Contact forces on a line: energy bounds for AABBC with masses 6 : 3 : 1

Particles on a continuous line, at zero total momentum, have H = Σpᵢ²/2mᵢ − Σgᵢⱼ δ(xᵢ − xⱼ), with ħ = 1, masses m_A = 6, m_B = 3 and m_C = 1, and couplings g_AA = 1, g_AB = 1, g_AC = 1, g_BB = −1 and g_BC = 1. Like particles are bosons. Bound the bottom E of the spectrum of AABBC, and test its stability.

Bounds given as decimals are rounded outwards (lower ones down, upper ones up), and decimal values of ε down. Percentages come from the printed numbers.

Pairs. If the kinetic energy is shared out as Σaᵢⱼpᵢⱼ², with pᵢⱼ conjugate to xᵢ − xⱼ, each attractive pair contributes at least −g²/4a. With μ the reduced mass, the naive a = 1/(8μ) drops the pairs' overall motion, and Hall and Post's a = (mᵢ + mⱼ)/(2μΣm) does not. Their optimized version also mixes spectators' momenta into each pᵢⱼ (particles are numbered alphabetically). Percentages are gaps to the best upper bound, relative to its size.
The attractive pairs AA, AB, AC and BC get a = (1/24, 1/16, 7/48, 1/6) and E ≥ −6 + 4 × (−4) + 2 × (−12/7) + 2 × (−3/2) = −199/7 (162%), or a = (2/19, 9/76, 49/228, 8/57) and E ≥ −19/8 + 4 × (−19/9) + 2 × (−57/49) + 2 × (−57/32) ≥ −16.71 (54%). With p₁₂ = (p₁ − p₂)/2, p₁₃ = (p₁ − p₃)/2 + (12/65)p₂ + (16/65)p₄ + (21/130)p₅, p₁₅ = (p₁ − p₅)/2 + (89/260)p₂ + (43/130)(p₃ + p₄) and p₃₅ = (p₃ − p₅)/2 + (65/302)(p₁ + p₂) + (27/151)p₄, the shares can be a = (0.10483, 0.13153, 0.19103, 0.19575), rounded down, and E ≥ −15.16 (40%).

Orderings. Cut space into the orderings of the particles, and split each contact's g into shares y and y′ for the two orderings that meet there. In one ordering, give the particles numbers u that step up by y from left to right. Completing the squares |∂ᵢΨ + 2mᵢuᵢΨ|², with Σmu shifted to 0, absorbs those shares and leaves the energy ε = −2[Σmu² − (Σmu)²/Σm], so E ≥ min ε. One choice is y = g/2. Another is Barta's, 2mᵢuᵢ = −∂ᵢ ln ψ for ψ = exp(−Σκᵢⱼ|xᵢ − xⱼ|) with κ = μg, and then ε is ψ's local energy. Mirror images are counted together.
Here κ = 3 (AA), 2 (AB), 6/7 (AC), −3/2 (BB) and 3/4 (BC).
ordering | ε for y = g/2 | 2mu from ψ | its ε
AABBC | −93/19 | −55/7, −13/7, 19/4, 7/4, 45/14 | −14.87
AABCB | −348/19 | −55/7, −13/7, 19/4, 12/7, 13/4 | −12.43
AACBB | −201/19 | −55/7, −13/7, 3/14, 25/4, 13/4 | −13.73
ABABC | −273/19 | −55/7, 3/4, 15/7, 7/4, 45/14 | −11.30
ABACB | −348/19 | −55/7, 3/4, 15/7, 12/7, 13/4 | −8.86
ABBAC | −63/19 | −55/7, 3/4, −9/4, 43/7, 45/14 | −14.40
ABBCA | −138/19 | −55/7, 3/4, −9/4, 3/2, 55/7 | −12.36
ABCAB | −423/19 | −55/7, 3/4, 0, 27/7, 13/4 | −8.24
ABCBA | −27 | −55/7, 3/4, 0, −3/4, 55/7 | −10.48
ACABB | −216/19 | −55/7, −3/2, −1/7, 25/4, 13/4 | −14.55
ACBAB | −408/19 | −55/7, −3/2, 9/4, 27/7, 13/4 | −10.12
BAABC | −213/19 | −13/4, −27/7, 15/7, 7/4, 45/14 | −9.06
BAACB | −282/19 | −13/4, −27/7, 15/7, 12/7, 13/4 | −6.62
BABAC | −258/19 | −13/4, −27/7, −9/4, 43/7, 45/14 | −12.16
BACAB | −18 | −13/4, −27/7, 0, 27/7, 13/4 | −6.01
BBAAC | −111/19 | −13/4, −25/4, 1/7, 43/7, 45/14 | −16.59
Halving is limited by ABCBA, where u = (0, 1/2, 1, 3/2, 2) and E ≥ −2[65/2 − 19²/19] = −27 (149%). Barta's choice is limited by BBAAC, and gives E ≥ −16.59 (53%).

Best shares. Maximizing min ε, with y + y′ ≥ g at each contact, is a convex problem, whose solution is rounded here. The last column compares its multipliers with the orderings' probabilities in the best one-term trial state, each rounded so that they add up to 1.
ordering | y | ε | probability
AABBC | 0.5, 0.77, −0.5, 1.19 | −11.00 | 0.081 / 0.070
AABCB | 0.5, 0.639, 0.378, −0.19 | −11.01 | 0.053 / 0.051
AACBB | 0.5, 0.412, 0.622, −0.5 | −11.00 | 0.040 / 0.032
ABABC | 0.613, 0.23, 0.208, 1.102 | −11.01 | 0.083 / 0.083
ABACB | 0.518, 0.361, 0.653, −0.102 | −11.01 | 0.054 / 0.060
ABBAC | 0.732, −0.5, 0.792, 0.924 | −11.02 | 0.056 / 0.052
ABBCA | 0.717, −0.5, 0.957, 0.076 | −11.02 | 0.020 / 0.019
ABCAB | 0.551, 0.177, 0.347, 0.367 | −11.01 | 0.038 / 0.043
ABCBA | 0.633, 0.043, 0.043, 0.633 | −10.99 | 0.011 / 0.011
ACABB | 0.119, 0.588, 0.812, −0.5 | −11.01 | 0.040 / 0.033
ACBAB | 0.053, 0.823, 0.188, 0.283 | −11.01 | 0.036 / 0.037
BAABC | 0.387, 0.5, 0.359, 0.984 | −11.00 | 0.148 / 0.161
BAACB | 0.482, 0.5, 0.639, 0.016 | −11.01 | 0.090 / 0.117
BABAC | 0.268, 0.205, 0.641, 0.947 | −11.01 | 0.104 / 0.100
BACAB | 0.449, 0.361, 0.361, 0.449 | −11.01 | 0.032 / 0.042
BBAAC | −0.5, 0.795, 0.5, 0.881 | −11.00 | 0.114 / 0.089
So E ≥ −11.02, and with six decimals in y, E ≥ −11.01 (1.7%, 0.1 s).

Upper bounds. The state exp(−Σ c × gap between neighbours) is continuous if each rate c depends only on the two groups that the gap separates, and an ordering then has weight Π1/c, as does its mirror image.
Barta's ψ has c = 55/7 (A|ABBC), 13/4 (B|AABC), 45/14 (C|AABB), 68/7 (AA|BBC), 199/28 (AB|ABC), 131/14 (AC|ABB), 19/2 (BB|AAC) and 139/28 (BC|AAB), and the weighted mean of its unrounded ε gives E ≤ −10.40. Rates (7.8, 4, 2.9, 9.3, 7.9, 9, 8.9, 5.6) give −10.74, and a sum of six such terms gives −10.83 (7.0 s).

Result. The same method bounds the fragments, whose energies are the break-up thresholds. For the whole cluster, −11.01 ≤ E ≤ −10.83. The thresholds obey E(AABC) ≥ −7.60, E(AABB) ≥ −6.64, E(AAB) + E(BC) ≥ −5.03 and E(ABBC) ≥ −3.72, and the rest are no lower than the last, so AABBC is stable by at least 3.2.